Sums of squares for a spin-½ chain with XIZ, XX and X terms

Each site n ∈ ℤ has a spin ½, with Pauli matrices Xₙ, Yₙ, Zₙ, and

H = Σₙ [−XₙZₙ₊₂ + 0.5 XₙXₙ₊₁ + Xₙ].

Bound the ground-state energy per site, e, by writing H as a constant plus squares.

Bounds are rounded outwards (lower ones down, upper ones up), but values after ≈ are rounded to the nearest. Gaps come from the printed numbers.

Term by term, e ≥ −2.5. Anticommuting terms do better: (−X₁Z₃ + X₃)² = 2, which leaves 0.5X₁X₂, so e ≥ −√2 − 0.5 ≥ −1.915.

A square A†A has a nonnegative mean, and a Pauli string's lies in [−1, 1]. Write ≃ for equality once summed over translates.
A = 3 − 2X₁Z₃ − 2X₃Z₅ has A†A = 17 − 12X₁Z₃ − 12X₃Z₅ ≃ 17 − 24X₁Z₃.
B = 1 + X₁ + X₂ + X₁X₂ has B†B = 4 + 4X₁ + 4X₂ + 4X₁X₂ ≃ 4 + 8X₁ + 4X₁X₂.
The summand of H is then ≃ (1/24) A†A + (1/8) B†B − 29/24, so e ≥ −29/24 ≈ −1.2083.

A better choice:
C = 11 + 4X₃ − X₂Z₃ + 2X₃X₄ − 7X₁Z₃ − 6X₃Z₅ has C†C = 227 + 88X₃ + 16X₄ − 48Z₅ + 14X₁X₂ − 22X₂Z₃ + 44X₃X₄ − 24X₄Z₅ − 154X₁Z₃ − 132X₃Z₅ ≃ 227 + 104X₁ − 48Z₁ + 58X₁X₂ − 46X₁Z₂ − 286X₁Z₃.
D = 5 + 5X₁ + 9iY₂ + 10Z₂ + 9iX₁Y₂ + 10X₁Z₂ has D†D = 412 + 412X₁ + 360X₂ + 200Z₂ + 360X₁X₂ + 200X₁Z₂ ≃ 412 + 772X₁ + 200Z₁ + 360X₁X₂ + 200X₁Z₂.
The summand of H is then ≃ 0.0035 C†C + 0.00082 D†D − 1.13234 + 0.00296 X₁ + 0.004 Z₁ + 0.0018 X₁X₂ − 0.003 X₁Z₂ + 0.001 X₁Z₃, so e ≥ −1.1451, after subtracting the sizes of the leftover strings.

Matrix-product states of bond dimension χ give e ≤ −1.027 (χ = 2), −1.063 (χ = 4) and −1.064 (χ = 8 to 32). From its unrounded means, the best has ⟨C†C⟩ = 18.2 and ⟨D†D⟩ = 9.6. With their weights these contribute 0.064 + 0.008 = 0.072 to its excess of about 0.081 over −1.1451, and the leftover strings the rest. The best product state found has −0.9651, which puts the correlation energy at about 0.0989. Gaps to −1.064 below are fractions of that.

A semidefinite program finds the best squares built from all strings, of limited length, in a window of sites, with leftover terms of H bounded by their size:

most factors | most sites spanned | window | strings | e ≥ | gap | time
1 | 1 | 4 | 13 | −1.526 | 467% | 0.01 s
1 | 1 | 12 | 37 | −1.520 | 461% | 0.02 s
2 | 2 | 4 | 40 | −1.276 | 214% | 0.03 s
2 | 2 | 10 | 112 | −1.254 | 192% | 0.3 s
2 | 3 | 6 | 100 | −1.093 | 29% | 0.2 s
3 | 3 | 4 | 112 | −1.276 | 214% | 0.1 s
3 | 3 | 6 | 208 | −1.089 | 25% | 2 s
2 | 3 | 10 | 184 | −1.081 | 17% | 2 s

So −1.081 ≤ e ≤ −1.064. The lower bound comes from the row (2, 3, 10), by a separate certificate that is not printed. The row (2, 3, 6) falls from −1.093 to −1.097 when the squares may not use Xₙ anywhere, −1.097 without XₙYₙ₊₂, −1.097 without Zₙ, −1.096 without XₙZₙ₊₂, −1.094 without Yₙ, −1.094 without the identity, −1.094 without YₙZₙ₊₂ and −1.094 without XₙXₙ₊₁. Other strings, which it uses no more than these, were not tested.

uncertified mean | best row's optimum | trial state
XₙZₙ₊₂ | 0.625 | 0.602
XₙXₙ₊₁ | 0.202 | 0.371
Xₙ | −0.557 | −0.648
Zₙ | −0.453 | −0.548
XₙZₙ₊₁ | 0.244 | 0.371